The Ising ferromagnet in a field on the sodalite net, from its Lee–Yang zeros

The infinite sodalite net has sites A to F in each cell (r₁,r₂,r₃). The bonds are A–B, A–C, A–D(1,0,0), A–E(0,0,−1), B–C(0,1,0), B–D, B–F(0,0,−1), C–E, C–F(1,0,0), D–E(0,1,0), D–F, E–F and their translates, where a bare letter means cell 0. Relative to all spins up, each bond of unlike spins has weight u = e^(−2βJ) = 2/3, and each down spin z = e^(−2βh) = 2/3. Bound p = lim (ln Z)/N per site.

Bounds, including that on the zeros' angle, are rounded outwards (lower ones down, upper ones up). Gaps come from the printed numbers.

By Lee and Yang all zeros lie at z = e^(iθ), so p is the mean of g(x) = ½ ln(1/9 + (2/3)x) over x = 2 − 2cos θ in [0, 4], and g's derivatives alternate in sign. The cluster expansion p = Σ bₖzᵏ gives cₖ = ⟨cos kθ⟩ = −k bₖ, and then ⟨x⟩ = 2 − 2c₁, ⟨x²⟩ = 6 − 8c₁ + 2c₂, and so on.

A cell has six sites of coordination 4, twelve bonds, no triangles and three four-rings. Expanding the density of down spins on Weitz's tree of self-avoiding walks gives:
b₁ = u⁴, so c₁ = −16/81
b₂ = 2u⁶ − (5/2)u⁸, so c₂ ≈ −0.1561
b₃ = 6u⁸ − 16u¹⁰ + (31/3)u¹², so c₃ ≈ −0.1089
b₄ = (1/2)u⁸ + 20u¹⁰ − 88u¹² + 120u¹⁴ − (211/4)u¹⁶, so c₄ ≈ −0.07537
b₅ = 4u¹⁰ + 67u¹² − 456u¹⁴ + 990u¹⁶ − 908u¹⁸ + (1516/5)u²⁰, so c₅ ≈ −0.03871
b₆ = (80/3)u¹² + 200u¹⁴ − 2249u¹⁶ + (21064/3)u¹⁸ − 10100u²⁰ + 6982u²² − (11287/6)u²⁴, so c₆ ≈ −0.009965
The next cₖ are about 0.0103, 0.0222, 0.0283, 0.0272, 0.0220.

For k = 0, 1, …, the moments mₖ = ⟨xᵏ⟩ begin 1, 194/81, 47686/6561, then about 24.2708, 84.9744, 305.873. The means of (4 − x)xᵏ begin 130/81, 15170/6561, 2551780/531441, then about 12.1087, 34.0246. These means, and the rules and series below, use the unrounded cₖ.

A Gauss, Radau or Lobatto rule replaces the spectrum by a few weighted nodes with the same moments up to order K, fixing none, one or both ends of x's range as nodes. The others are the roots of a polynomial that is orthogonal under the weight which vanishes at those ends. The rule integrates a Hermite interpolant of g, whose remainder has one sign, so rules with a node at 0 give lower bounds and the others upper bounds.
K = 1: Lobatto gives (65/162) g(0) + (97/162) g(4) ≈ −0.441 + 0.306, so p ≥ −0.135.
   Gauss gives g(194/81), so p ≤ 0.268.
K = 2: Radau gives 0.2108 g(0) + 0.7892 g(3.035) ≈ −0.232 + 0.299, so p ≥ 0.067.
   Radau gives (338/539) g(1.441) + (201/539) g(4) ≈ 0.0217 + 0.1905, so p ≤ 0.213.
K = 3: Lobatto gives 0.1229 g(0) + 0.5789 g(2.077) + 0.2982 g(4) ≈ −0.1350 + 0.1165 + 0.1523, so p ≥ 0.133.
   Gauss, from the roots of 439587x² − 1969596x + 1522342, gives 0.4380 g(0.9930) + 0.5620 g(3.488) ≈ −0.056 + 0.250, so p ≤ 0.194.
K = 4: Radau, from the roots of x² − 5.112x + 5.379, gives 0.07506 g(0) + 0.4480 g(1.482) + 0.4769 g(3.630) ≈ −0.082 + 0.021 + 0.221, so p ≥ 0.160.
   Radau, from the roots of x² − 3.5299x + 2.0936, gives 0.3266 g(0.7543) + 0.4451 g(2.776) + 0.2283 g(4) ≈ −0.080 + 0.150 + 0.117, so p ≤ 0.187.

Gaps are relative to the last row's midpoint, p ≈ 0.182, and K = 9 is skipped.
K | p ≥ | p ≤ | gap/p
5 | 0.171 | 0.185 | 7.7%
6 | 0.1767 | 0.1828 | 3.4%
7 | 0.1792 | 0.1822 | 1.6%
8 | 0.1804 | 0.1820 | 0.88%
10 | 0.18135 | 0.18172 | 0.20%
11 | 0.18150 | 0.18169 | 0.10%
These rules and 11 exact moments took 2 s. Up to K = 1 the lower rules don't beat the trivial p ≥ 0. The cluster expansion begins with about 0.13169 + 0.034683 + 0.010752 + 0.0037221 ≈ 0.1808. Over a range of z, K = 8 gives:
z | p ≥ | p ≤
1/10 | 0.020571 | 0.020572
1/4 | 0.054908 | 0.054909
1/2 | 0.12410 | 0.12427
2/3 | 0.1804 | 0.1820
3/4 | 0.2115 | 0.2150
9/10 | 0.268 | 0.282

The magnetization is M = ⟨(5/9)/(1/9 + (2/3)x)⟩. That function's derivatives have the opposite signs, so the K = 11 rules swap sides and give 0.4971 ≤ M ≤ 0.5008. The lowest node of the upper rule for p, x = 0.326, proves that zeros come within 0.580 radians of z = 1.